Four strictly correlated electrons in a dot of 13 squares

In the continuous plane, the density ρ is constant on unit squares, listed with their lowest corners: A (4,0) 0.15, B (2,1) 0.3, C (4,1) 0.15, D (0,2) 0.9, E (1,2) 0.55, F (2,2) 0.35, G (3,2) 0.25, H (4,2) 0.15, J (5,2) 0.15, K (1,3) 0.45, L (2,3) 0.3, M (4,3) 0.15, P (5,3) 0.15. Pairs at distance d repel with w = 1/d. V is the least mean repulsion of any plan, a joint distribution of the 4 positions with density ρ.

Bounds on V are rounded outwards (lower ones down, upper ones up). Gaps come from the printed numbers.

With ∫rρ = (9.55, 10.3) and ∫r²ρ ≈ 61.97, the mean d² of a pair is at most (2/3)(61.97 − 197.29/4) ≈ 8.43, which would need a fixed centre of mass. As w is falling and convex in d², V ≥ 2.066.

A plan on cell centres becomes a continuous one, with the same distances, when all particles slide together across their cells. This one gives V ≤ 2.911:
probability | cells | d² | repulsion, rounded
0.1 | ADEG | 20, 13, 5, 1, 9, 4 | 0.224 + 0.277 + 0.447 + 1.000 + 0.333 + 0.500 = 2.781
0.05 | ADFK | 20, 8, 18, 4, 2, 2 | 0.224 + 0.354 + 0.236 + 0.500 + 0.707 + 0.707 = 2.728
0.1 | BDEM | 5, 2, 8, 1, 17, 10 | 0.447 + 0.707 + 0.354 + 1.000 + 0.243 + 0.316 = 3.067
0.05 | BDGK | 5, 2, 5, 9, 2, 5 | 0.447 + 0.707 + 0.447 + 0.333 + 0.707 + 0.447 = 3.088
0.05 | BDKM | 5, 5, 8, 2, 17, 9 | 0.447 + 0.447 + 0.354 + 0.707 + 0.243 + 0.333 = 2.531
0.1 | BELP | 2, 4, 13, 2, 17, 9 | 0.707 + 0.500 + 0.277 + 0.707 + 0.243 + 0.333 = 2.767
0.15 | CDEL | 17, 10, 8, 1, 5, 2 | 0.243 + 0.316 + 0.354 + 1.000 + 0.447 + 0.707 = 3.067
0.05 | DEGL | 1, 9, 5, 4, 2, 2 | 1.000 + 0.333 + 0.447 + 0.500 + 0.707 + 0.707 = 3.694
0.05 | DEGP | 1, 9, 26, 4, 17, 5 | 1.000 + 0.333 + 0.196 + 0.500 + 0.243 + 0.447 = 2.719
0.15 | DFHK | 4, 16, 2, 4, 2, 10 | 0.500 + 0.250 + 0.707 + 0.500 + 0.707 + 0.316 = 2.980
0.15 | DFJK | 4, 25, 2, 9, 2, 17 | 0.500 + 0.200 + 0.707 + 0.333 + 0.707 + 0.243 = 2.690

For a lower bound, take any plan and round each coordinate up or down at random, independently and without bias, to a mesh of spacing h. That adds a variance of h²/6 on average, so if w″ ≤ κ the repulsion rises by at most κh²/6 for each pair and axis, or 2κh² in all. Lowering 1/d to (3c² − d²)/(2c³) for d < c makes κ = 2/c³. Whatever the plan, each cell's weight goes equally to its corners, giving node occupations m. So for any potential u on the nodes, the rounded plan costs at least the mesh bound, Σmu + min(repulsion − Σu), minimized over all their configurations. For h = 1 and c = 2.3, with an optimal u rounded:
y = 0, x = 4, 5: m = 0.0375, 0.0375; u = 0.129, 0.03
y = 1, x = 2, 3, 4, 5: m = 0.075, 0.075, 0.075, 0.075; u = 0.551, 0.478, 0.345, 0.159
y = 2, x = 0, 1, 2, 3, 4, 5, 6: m = 0.225, 0.3625, 0.3, 0.225, 0.1375, 0.1125, 0.0375; u = 0.428, 0.706, 0.813, 0.758, 0.532, 0.265, 0.038
y = 3, x = 0, 1, 2, 3, 4, 5, 6: m = 0.225, 0.475, 0.4125, 0.225, 0.1375, 0.15, 0.075; u = 0.471, 0.741, 0.856, 0.785, 0.539, 0.279, 0.049
y = 4, x = 1, 2, 3, 4, 5, 6: m = 0.1125, 0.1875, 0.075, 0.0375, 0.075, 0.0375; u = 0.542, 0.649, 0.556, 0.366, 0.171, 0
Rounded down, Σmu is 2.3502 and the minimum is −0.0275, with particles at (1, 2), (4, 2), (1, 3) and (3, 4).

Finer meshes, with upper bounds from sliding plans across cells of side h (the best of which stands for V in gap/V), give
h | nodes | c | mesh bound | 2κh², rounded up | V ≥ | V ≤ | gap/V | time
1 | 26 | 2.3 | 2.322 | 0.329 | 1.993 | 2.911 | 34% | 0.07 s
1/2 | 77 | 1.8 | 2.528 | 0.172 | 2.356 | 2.716 | 13% | 1 s
1/3 | 154 | 1.7 | 2.569 | 0.091 | 2.478 | 2.681 | 7.6% | 18 s

Averages over the finest plan (uncertified):
one electron in | the others' centre | nearest neighbour
A, around (4.5, 0.5) | (1.8, 2.8) | 2.8
B, around (2.5, 1.5) | (2.5, 3.0) | 1.8
C, around (4.5, 1.5) | (1.5, 2.8) | 2.6
D, around (0.5, 2.5) | (3.0, 2.6) | 1.4
E, around (1.5, 2.5) | (2.6, 2.5) | 1.4
F, around (2.5, 2.5) | (2.3, 2.6) | 1.6
G, around (3.5, 2.5) | (2.0, 2.5) | 1.9
H, around (4.5, 2.5) | (1.4, 2.7) | 2.3
J, around (5.5, 2.5) | (1.7, 2.7) | 3.0
K, around (1.5, 3.5) | (2.7, 2.4) | 1.5
L, around (2.5, 3.5) | (2.3, 2.3) | 1.6
M, around (4.5, 3.5) | (1.6, 2.3) | 2.6
P, around (5.5, 3.5) | (1.8, 2.5) | 3.0